# Decoupling the two spins with squares of Cholesky vectors: two As–N π bonds of AsN at 1.57 Å

AsN, with its nuclei 1.57 Å apart along z. We keep 4 electrons in 4 localized RHF/def2-TZVP orbitals, and freeze the other 36. Filled in the mean field: 1 = πx(As–N), 2 = πy(As–N). Empty: 3 = πx*(As–N), 4 = πy*(As–N). The exchange integrals (pq|pq) listed below are rounded up, to keep the repulsion positive.

H = Σ h_pq E_pq + ½ Σ (pq|rs) (E_pq E_rs − δ_qr E_ps), where E_pq = a†_p↑ a_q↑ + a†_p↓ a_q↓. It is defined by these rounded integrals, in units of 5 millihartree, with h_pq = h_qp and (pq|rs) = (qp|rs) = (rs|pq). Any others are zero.
h11 = −330, h22 = −330, h33 = −271, h44 = −271, h13 = 47, h24 = 47
(11|11) = 88, (11|22) = 81, (11|33) = 83, (11|44) = 77, (22|22) = 88, (22|33) = 77, (22|44) = 83, (33|33) = 84, (33|44) = 77, (44|44) = 84
(12|12) = 4, (13|13) = 26, (14|14) = 3, (23|23) = 3, (24|24) = 26, (34|34) = 4
(11|13) = −17, (11|24) = −15, (22|13) = −15, (22|24) = −17, (33|13) = −14, (33|24) = −13, (44|13) = −13, (44|24) = −14
(12|14) = −1, (12|23) = −1, (12|34) = 3, (13|24) = 21, (14|23) = 2, (14|34) = −1, (23|34) = −1

Proved bounds are rounded outwards, and the gaps between them come from the printed numbers. Means, estimates and other approximate numbers below are rounded one at a time, so a list of them can miss its exact total in the last digit, and one that shows as zero may just be small. The bounds and gains that are used to compare choices come from unrounded coefficients, so a proof with rounded ones can differ from them. Choices that are combined are tuned again together, so their gains do not simply add.

The aim is to bound the lowest energy E of 4 electrons from below. Every level has a state with two electrons of each spin. One spin then has 6 states, against 36 for both together. So the plan is to pay for the repulsion between opposite spins with squares, and to solve what is left for each spin exactly.

## A trial state

H is small enough to diagonalize numerically, so we use the ground state and its energy to choose a short trial state, allowing up to seven configurations and 26 determinants in all. For an upper bound, mix these configurations, where |2200⟩ means a†_1↑ a†_1↓ a†_2↑ a†_2↓ acting on the vacuum, and so on:
φ1 = |2200⟩
φ2 = |2002⟩ + |0220⟩
φ3 = |↑↑↓↓⟩ + |↑↓↑↓⟩ − 2|↑↓↓↑⟩ − 2|↓↑↑↓⟩ + |↓↑↓↑⟩ + |↓↓↑↑⟩
φ4 = |0022⟩
φ5 = |2020⟩ + |0202⟩
The determinant |2200⟩ has the energy −2·330 − 2·330 + 88 + 88 + 4·81 − 2·4 = −828. By the Slater–Condon rules, the lower triangle of ⟨φi|H + 828|φj⟩ is
φ1: 0
φ2: 52, 200
φ3: −126, −216, 1536
φ4: 0, 52, −126, 212
φ5: 6, 16, 36, 6, 156
Take ψ = 200 φ1 − 37 φ2 + 11 φ3 + 15 φ4 − 6 φ5. Then ⟨ψ|H + 828|ψ⟩ = −747632 and ⟨ψ|ψ⟩ = 44487, so E ≤ −828 − 747632/44487 ≤ −844.80.

## The repulsion between the spins

For one spin, let δn1 be the occupation of orbital 1 less its value in φ1, let T12 = a†_1 a_2 + a†_2 a_1, and so on, and let X_pq be δn_p for p = q and T_pq for p < q. Then
H = −338 + H↑ + H↓ + C, with C = Σ (pq|rs) X_pq↑ X_rs↓.
Here H↑ has all the terms that act only on up electrons, along with the mean field of the down electrons in φ1, and likewise H↓. Eliminate δn4, since the δn add up to zero, and factorize C by Cholesky's method, each time taking the largest remaining diagonal element among the T that excite φ1. With the vectors rounded, and their weights lowered to keep the rest positive,
C = 25.8 L1↑ L1↓ + 9 L2↑ L2↓ + 2.9 L3↑ L3↓ + 1.6 L4↑ L4↓ + C′
L1 = T13 − 0.15 δn1 − 0.08 δn2 − 0.04 δn3 + 0.81 T24
L2 = T24 + 0.24 δn1 − 0.15 δn2 + 0.2 δn3 + 0.01 T13
L3 = T14 − 0.33 T12 + 0.67 T23 − 0.33 T34
L4 = T23 − 0.21 T12 + 0.03 T14 − 0.21 T34
Exact elimination shows that the matrix of C′ is positive too, so C′ is a sum of more such terms.

## The plain squares

The square (L↑ + L↓)² shows that L↑ L↓ ≥ −½ L↑² − ½ L↓². Using this for every term cancels the repulsion within each spin too, and leaves each spin the one-electron operator
F = −274 − 52.5 δn1 − 52.5 δn2 − 9.5 δn3 − 9.5 δn4 − 0.5 T13 − 0.5 T24
Its lowest eigenvalue, rounded down and checked in exact arithmetic, gives Onsager's bound, E ≥ −338 − 2·274.02 = −886.04, which is about 41.24 below the upper bound. In φ1, each T_ia from a filled to an empty orbital has ⟨T_ia²⟩ = 1, so these squares have the mean Σ (ia|ia) = 26 + 3 + 3 + 26 = 58.

## Squares that nearly vanish

Let A be the anti-Hermitian partner of L, with a†_i a_a − a†_a a_i in place of each such T_ia, and no other terms. Then L + A annihilates φ1. For any w > 0 and any y,
w |L↑ + y A↑ + L↓/4w|² = ½ L↑ L↓ + w |L↑ + y A↑|² + L↓²/16w,
where |B|² = B†B, and the same square with the spins exchanged pays for the other half. The plain square has w = ¼ and y = 0. With y near 1, a larger w lowers φ1 less, but lowers the state that L excites more. Suppose that L has the weight K, and that the state excited by its first T lies Δ above φ1 in F. If nothing else mattered, the best values would be w = √(Δ² + K²)/4K and y = Δ/√(Δ² + K²), and would raise the bound by K + Δ − √(Δ² + K²).

That estimate takes each vector alone, and ignores all other states and terms. The last column is what each really adds to those above it, with every w and y tuned (computed, not proved).

| vector | K | Δ | estimated w | estimated gain | computed gain |
| --- | --- | --- | --- | --- | --- |
| L1 | 25.8 | 43 | 0.5 | 18.65 | 26.01 |
| L2 | 9 | 43 | 1.2 | 8.07 | 4.65 |
| L3 | 2.9 | 43 | 3.7 | 2.80 | 4.10 |
| L4 | 1.6 | 43 | 6.7 | 1.57 | 1.04 |

Treat L1, L2, L3 and L4, and keep the plain squares for the rest. Each spin is then left with the matrix F − Σ K (w |L + y A|² + L²/16w − ½ L²). Rounding can spoil the best w and y, so for a proof we tune them three times, with different safety margins, and keep the best rounded set.
Tuning gives (w, y) = (0.42, 0.63) for L1, (w, y) = (0.44, 0.8) for L2, (w, y) = (1.04, 1.26) for L3 and (w, y) = (0.76, 0.97) for L4. With one spin's occupations written in a row, the diagonal elements of its matrix are then about
1100: −256.2, 1010: −240.8, 0110: −243.1, 1001: −246.4, 0101: −244.5, 0011: −254.9
Its lowest eigenvector has a weight of about 0.99 on the mean field, and its lowest eigenvalue is at least −256.2. So E ≥ −338 − 2·256.2 = −850.4.

The lower bound is at most 5.60 below the upper bound. Evaluating each nonnegative part in ψ shows where that slack lies.

| part | slack |
| --- | --- |
| the squares for L1 | 1.25 |
| the squares for L2 | 1.08 |
| the squares for L3 | 0.46 |
| the squares for L4 | 0.24 |
| the plain squares for the rest of C | 1.88 |
| each spin's matrix, above its lowest eigenvalue | 0.68 |
| rounding of the total and of the rows above | 0.01 |

We also tried measuring each X in the squares from a new centre, found by a numerical search. A proof with the new centres raises the bound by only about 0.02, so keep the simpler one.

## Result

So −850.40 ≤ E ≤ −844.80 is proved for this Hamiltonian. The window is 5.60 wide (about 28 millihartree), against the 16.8 by which the upper bound lies below the mean-field determinant. Diagonalizing in floating point gives E ≈ −844.88, which isn't part of the proof.

# The same method for two As–N π bonds of AsN at 2.45 Å

AsN, with its nuclei 2.45 Å apart along z. We keep 4 electrons in 4 localized RHF/def2-TZVP orbitals, and freeze the other 36. Filled in the mean field: 1 = πx(As–N), 2 = πy(As–N). Empty: 3 = πx*(As–N), 4 = πy*(As–N). The exchange integrals (pq|pq) listed below are rounded up, to keep the repulsion positive.

H = Σ h_pq E_pq + ½ Σ (pq|rs) (E_pq E_rs − δ_qr E_ps), where E_pq = a†_p↑ a_q↑ + a†_p↓ a_q↓. It is defined by these rounded integrals, in millihartree, with h_pq = h_qp and (pq|rs) = (qp|rs) = (rs|pq). Any others are zero.
h11 = −1231, h22 = −1231, h33 = −1236, h44 = −1236, h13 = 84, h24 = 84
(11|11) = 326, (11|22) = 301, (11|33) = 353, (11|44) = 327, (22|22) = 326, (22|33) = 327, (22|44) = 353, (33|33) = 445, (33|44) = 407, (44|44) = 445
(12|12) = 13, (13|13) = 149, (14|14) = 13, (23|23) = 13, (24|24) = 149, (34|34) = 20
(11|13) = −27, (11|24) = −28, (22|13) = −28, (22|24) = −27, (33|13) = −118, (33|24) = −105, (44|13) = −105, (44|24) = −118
(12|14) = 1, (12|23) = 1, (12|34) = 13, (13|24) = 124, (14|23) = 12, (14|34) = −7, (23|34) = −7

The aim is to bound the lowest energy E of 4 electrons from below. Every level has a state with two electrons of each spin. One spin then has 6 states, against 36 for both together.

## A trial state

H is small enough to diagonalize numerically, so we use the ground state and its energy to choose a short trial state, allowing up to seven configurations and 26 determinants in all. For an upper bound, mix these configurations, where |2↑0↓⟩ means a†_1↑ a†_1↓ a†_2↑ a†_4↓ acting on the vacuum, and so on:
φ1 = |2200⟩
φ2 = |2002⟩ + |0220⟩
φ3 = |0022⟩
φ4 = |↑↓↑↓⟩ − |↑↓↓↑⟩ − |↓↑↑↓⟩ + |↓↑↓↑⟩
φ5 = |2↑0↓⟩ − |2↓0↑⟩ + |↑2↓0⟩ − |↓2↑0⟩
The determinant |2200⟩ has the energy −2·1231 − 2·1231 + 326 + 326 + 4·301 − 2·13 = −3094. By the Slater–Condon rules, the lower triangle of ⟨φi|H + 3094|φj⟩ is
φ1: 0
φ2: 298, 426
φ3: 0, 298, 628
φ4: −272, −392, −272, 396
φ5: 0, −364, 0, 340, 1832
Take ψ = 50 φ1 − 21 φ2 + 11 φ3 + 9 φ4 − 4 φ5. Then ⟨ψ|H + 3094|ψ⟩ = −674346 and ⟨ψ|ψ⟩ = 3891, so E ≤ −3094 − 674346/3891 ≤ −3267.3.

## The repulsion between the spins

For one spin, let δn1 be the occupation of orbital 1 less its value in φ1, let T12 = a†_1 a_2 + a†_2 a_1, and so on, and let X_pq be δn_p for p = q and T_pq for p < q. Then
H = −1254 + H↑ + H↓ + C, with C = Σ (pq|rs) X_pq↑ X_rs↓.
Eliminate δn4, since the δn add up to zero, and factorize C by Cholesky's method, each time taking the largest remaining diagonal element among the T that excite φ1. With the vectors rounded, and their weights lowered to keep the rest positive,
C = 148 L1↑ L1↓ + 46 L2↑ L2↓ + 12 L3↑ L3↓ + 2 L4↑ L4↓ + C′
L1 = T13 + 0.52 δn1 + 0.52 δn2 − 0.09 δn3 + 0.83 T24
L2 = T24 + 0.56 δn1 + 0.58 δn2 + 0.51 δn3 + 0.02 T13
L3 = T14 + 0.08 T12 + 0.92 T23 − 0.54 T34
L4 = T23 + 0.04 T12 + 0.34 T14 − 0.37 T34
Exact elimination shows that the matrix of C′ is positive too, so C′ is a sum of more such terms.

## The plain squares

The square (L↑ + L↓)² shows that L↑ L↓ ≥ −½ L↑² − ½ L↓². Using this for every term cancels the repulsion within each spin too, and leaves each spin the one-electron operator
F = −1082 − 227.5 δn1 − 227.5 δn2 − 189.5 δn3 − 189.5 δn4 + 49.5 T13 + 49.5 T24
Its lowest eigenvalue, rounded down and checked in exact arithmetic, gives Onsager's bound, E ≥ −1254 − 2·1150.1 = −3554.2, which is about 286.9 below the upper bound. In φ1, each T_ia from a filled to an empty orbital has ⟨T_ia²⟩ = 1, so these squares have the mean Σ (ia|ia) = 149 + 13 + 13 + 149 = 324.

## Squares that nearly vanish

The last column is what each really adds to those above it, with every w and y tuned (computed, not proved).

| vector | K | Δ | estimated w | estimated gain | computed gain |
| --- | --- | --- | --- | --- | --- |
| L1 | 148 | 38 | 0.3 | 33.2 | 25.2 |
| L2 | 46 | 38 | 0.3 | 24.3 | 2.3 |
| L3 | 12 | 38 | 0.8 | 10.2 | 1.6 |
| L4 | 2 | 38 | 4.8 | 1.9 | 0.1 |

Treat L1, and keep the plain squares for the rest.
Tuning gives (w, y) = (0.25, 0.29) for L1. With one spin's occupations written in a row, the diagonal elements of its matrix are then about
1100: −1051, 1010: −1044, 0110: −1056, 1001: −1043, 0101: −1044, 0011: −1047
Its lowest eigenvector has a weight of about 0.24 on the mean field, and its lowest eigenvalue is at least −1137.5. So E ≥ −1254 − 2·1137.5 = −3529.

The lower bound is at most 261.7 below the upper bound.

| part | slack |
| --- | --- |
| the squares for L1 | 54.8 |
| the plain squares for the rest of C | 41.5 |
| each spin's matrix, above its lowest eigenvalue | 165.4 |

## Recentring

Each spin can now move away from the mean field without paying for the repulsion between the two spins' displacements. To make it pay, measure each X from a new centre x. Then
C = Σ (pq|rs) [(X↑ − x)_pq (X↓ − x)_rs + x_pq (X↑ + X↓ − x)_rs].
Treat the first term as before, with the same A, and give each spin its own linear term and half of the constant. The best centres are the means of the X in the lowest state, or mixture of states, that results.

In the present eigenvector, the largest means are about −0.53 for δn1, −1.00 for T13 and −0.99 for T24. With every vector treated, and the centres tuned to suit, going back to the plain square would lose about 9.0 for L2, 9.3 for L3 and 0.5 for L4 (computed, not proved). So treat L2 and L3 too. For that choice, a numerical search leads to the centres −0.22 for δn1, −0.28 for δn2, 0.22 for δn3, 0.28 for δn4, 0.06 for T13 and 0.1 for T24.
Tuning gives (w, y) = (0.27, 0.33) for L1, (w, y) = (0.28, 0.39) for L2 and (w, y) = (0.41, 0.84) for L3. With one spin's occupations written in a row, the diagonal elements of its matrix are then about
1100: −1035, 1010: −1023, 0110: −1025, 1001: −1028, 0101: −1025, 0011: −1033
Its lowest eigenvector has a weight of about 0.02 on the mean field, and its lowest eigenvalue is at least −1036.4. So E ≥ −1254 − 2·1036.4 = −3326.8.

The lower bound is at most 59.5 below the upper bound.

| part | slack |
| --- | --- |
| the squares for L1 | 32.1 |
| the squares for L2 | 8.0 |
| the squares for L3 | 3.9 |
| the plain squares for the rest of C | 9.6 |
| each spin's matrix, above its lowest eigenvalue | 5.9 |

## Result

So −3326.8 ≤ E ≤ −3267.3 is proved for this Hamiltonian. The window is 59.5 millihartree wide, against the 173.3 by which the upper bound lies below the mean-field determinant. Diagonalizing in floating point gives E ≈ −3267.9, which isn't part of the proof.

# The same method for two As–H σ bonds of arsine

Arsine (AsH₃, SMILES [AsH3]). Bond lengths in Å: As–H3, As–H4 1.50. We keep 4 electrons in 4 localized RHF/def2-SVP orbitals, and freeze the other 32. Filled in the mean field: 1 = σ(As–H3), 2 = σ(As–H4). Empty: 3 = σ*(As–H4), 4 = σ*(As–H3). The exchange integrals (pq|pq) listed below are rounded up, to keep the repulsion positive.

H = Σ h_pq E_pq + ½ Σ (pq|rs) (E_pq E_rs − δ_qr E_ps), where E_pq = a†_p↑ a_q↑ + a†_p↓ a_q↓. It is defined by these rounded integrals, in millihartree, with h_pq = h_qp and (pq|rs) = (qp|rs) = (rs|pq). Any others are zero.
h11 = −1752, h22 = −1751, h33 = −1101, h44 = −1101, h12 = −111, h13 = −60, h14 = 17, h23 = 17, h24 = −60, h34 = −6
(11|11) = 576, (11|22) = 303, (11|33) = 305, (11|44) = 487, (22|22) = 576, (22|33) = 487, (22|44) = 305, (33|33) = 462, (33|44) = 307, (44|44) = 462
(12|12) = 10, (13|13) = 13, (14|14) = 120, (23|23) = 120, (24|24) = 13, (34|34) = 15
(11|12) = 15, (11|13) = 14, (11|14) = −85, (11|23) = 39, (11|24) = 24, (11|34) = 18, (22|12) = 15, (22|13) = 24, (22|14) = 39, (22|23) = −85, (22|24) = 14, (22|34) = 18, (33|12) = 7, (33|13) = 15, (33|14) = 41, (33|23) = −69, (33|24) = 6, (33|34) = 9, (44|12) = 7, (44|13) = 6, (44|14) = −69, (44|23) = 41, (44|24) = 15, (44|34) = 9
(12|13) = 10, (12|14) = 2, (12|23) = 2, (12|24) = 10, (12|34) = 9, (13|14) = 3, (13|23) = −5, (13|24) = 9, (13|34) = 11, (14|23) = 12, (14|24) = −5, (14|34) = −5, (23|24) = 3, (23|34) = −5, (24|34) = 11

The aim is to bound the lowest energy E of 4 electrons from below. Every level has a state with two electrons of each spin. One spin then has 6 states, against 36 for both together.

## A trial state

H is small enough to diagonalize numerically, so we use the ground state and its energy to choose a short trial state, allowing up to seven configurations and 26 determinants in all. For an upper bound, mix these configurations, where |↑↓20⟩ means a†_1↑ a†_2↓ a†_3↑ a†_3↓ acting on the vacuum, and so on:
φ1 = |2200⟩
φ2 = |2020⟩
φ3 = |0202⟩
φ4 = |↑↓↑↓⟩ − |↑↓↓↑⟩ − |↓↑↑↓⟩ + |↓↑↓↑⟩
φ5 = |↑↓20⟩ − |↓↑20⟩
φ6 = |↑↓02⟩ − |↓↑02⟩
The determinant |2200⟩ has the energy −2·1752 − 2·1751 + 576 + 576 + 4·303 − 2·10 = −4662. By the Slater–Condon rules, the lower triangle of ⟨φi|H + 4662|φj⟩ is
φ1: 0
φ2: 120, 1188
φ3: 120, 0, 1190
φ4: −42, 12, 12, 4172
φ5: 10, −154, 0, 144, 2366
φ6: 10, 0, −154, 144, 30, 2366
Take ψ = 100 φ1 − 10 φ2 − 10 φ3 + φ4 − φ5 − φ6. Then ⟨ψ|H + 4662|ψ⟩ = −252852 and ⟨ψ|ψ⟩ = 10208, so E ≤ −4662 − 252852/10208 ≤ −4686.7.

## The repulsion between the spins

For one spin, let δn1 be the occupation of orbital 1 less its value in φ1, let T12 = a†_1 a_2 + a†_2 a_1, and so on, and let X_pq be δn_p for p = q and T_pq for p < q. Then
H = −1758 + H↑ + H↓ + C, with C = Σ (pq|rs) X_pq↑ X_rs↓.
Eliminate δn4, since the δn add up to zero, and factorize C by Cholesky's method, each time taking the largest remaining diagonal element among the T that excite φ1. With the vectors rounded, and their weights lowered to keep the rest positive,
C = 119 L1↑ L1↓ + 117 L2↑ L2↓ + 12 L3↑ L3↓ + 6 L4↑ L4↓ + C′
L1 = T14 − 0.13 δn1 + 0.9 δn2 + 0.92 δn3 + 0.02 T12 + 0.03 T13 + 0.1 T23 − 0.04 T24 − 0.04 T34
L2 = T23 − 1.15 δn2 − 1.02 δn3 + 0.01 T12 − 0.05 T13 + 0.03 T24 − 0.04 T34
L3 = T24 + 0.66 δn1 + 0.58 δn2 − 0.08 δn3 + 0.79 T12 + 0.73 T13 − 0.02 T14 + 0.86 T34
L4 = T13 + 0.43 δn1 + 0.48 δn2 + 0.07 δn3 + 0.49 T12 − 0.06 T14 + 0.08 T23 + 0.09 T24 + 0.54 T34
Exact elimination shows that the matrix of C′ is positive too, so C′ is a sum of more such terms.

## The plain squares

The square (L↑ + L↓)² shows that L↑ L↓ ≥ −½ L↑² − ½ L↓². Using this for every term cancels the repulsion within each spin too, and leaves each spin the one-electron operator
F = −1585 − 353.5 δn1 − 352.5 δn2 + 178 δn3 + 178 δn4 − 61 T12 + 3 T13 − 8.5 T14 − 8.5 T23 + 3 T24 + 54 T34
Its lowest eigenvalue, rounded down and checked in exact arithmetic, gives Onsager's bound, E ≥ −1758 − 2·1585.4 = −4928.8, which is about 242.1 below the upper bound. In φ1, each T_ia from a filled to an empty orbital has ⟨T_ia²⟩ = 1, so these squares have the mean Σ (ia|ia) = 13 + 120 + 120 + 13 = 266.

## Squares that nearly vanish

The last column is what each really adds to those above it, with every w and y tuned (computed, not proved).

| vector | K | Δ | estimated w | estimated gain | computed gain |
| --- | --- | --- | --- | --- | --- |
| L1 | 119 | 531.5 | 1.1 | 105.8 | 104.7 |
| L2 | 117 | 530.5 | 1.2 | 104.3 | 98.2 |
| L3 | 12 | 530.5 | 11.1 | 11.9 | 16.9 |
| L4 | 6 | 531.5 | 22.1 | 6.0 | 5.3 |

Treat L1, L2, L3 and L4, and keep the plain squares for the rest.
Tuning gives (w, y) = (0.86, 0.98) for L1, (w, y) = (0.87, 0.98) for L2, (w, y) = (1.11, 1.05) for L3 and (w, y) = (1.39, 1.02) for L4. With one spin's occupations written in a row, the diagonal elements of its matrix are then about
1100: −1472, 1010: −1376, 0110: −1237, 1001: −1229, 0101: −1373, 0011: −1357
Its lowest eigenvector has a weight of about 0.96 on the mean field, and its lowest eigenvalue is at least −1472.9. So E ≥ −1758 − 2·1472.9 = −4703.8.

The lower bound is at most 17.1 below the upper bound.

| part | slack |
| --- | --- |
| the squares for L1 | 2.0 |
| the squares for L2 | 2.0 |
| the squares for L3 | 2.6 |
| the squares for L4 | 0.7 |
| the plain squares for the rest of C | 5.4 |
| each spin's matrix, above its lowest eigenvalue | 4.3 |
| rounding of the total and of the rows above | 0.1 |

We also tried measuring each X in the squares from a new centre, found by a numerical search. A proof with the new centres raises the bound by only about 1.8, so keep the simpler one.

## Result

So −4703.8 ≤ E ≤ −4686.7 is proved for this Hamiltonian. The window is 17.1 millihartree wide, against the 24.7 by which the upper bound lies below the mean-field determinant. Diagonalizing in floating point gives E ≈ −4687.3, which isn't part of the proof.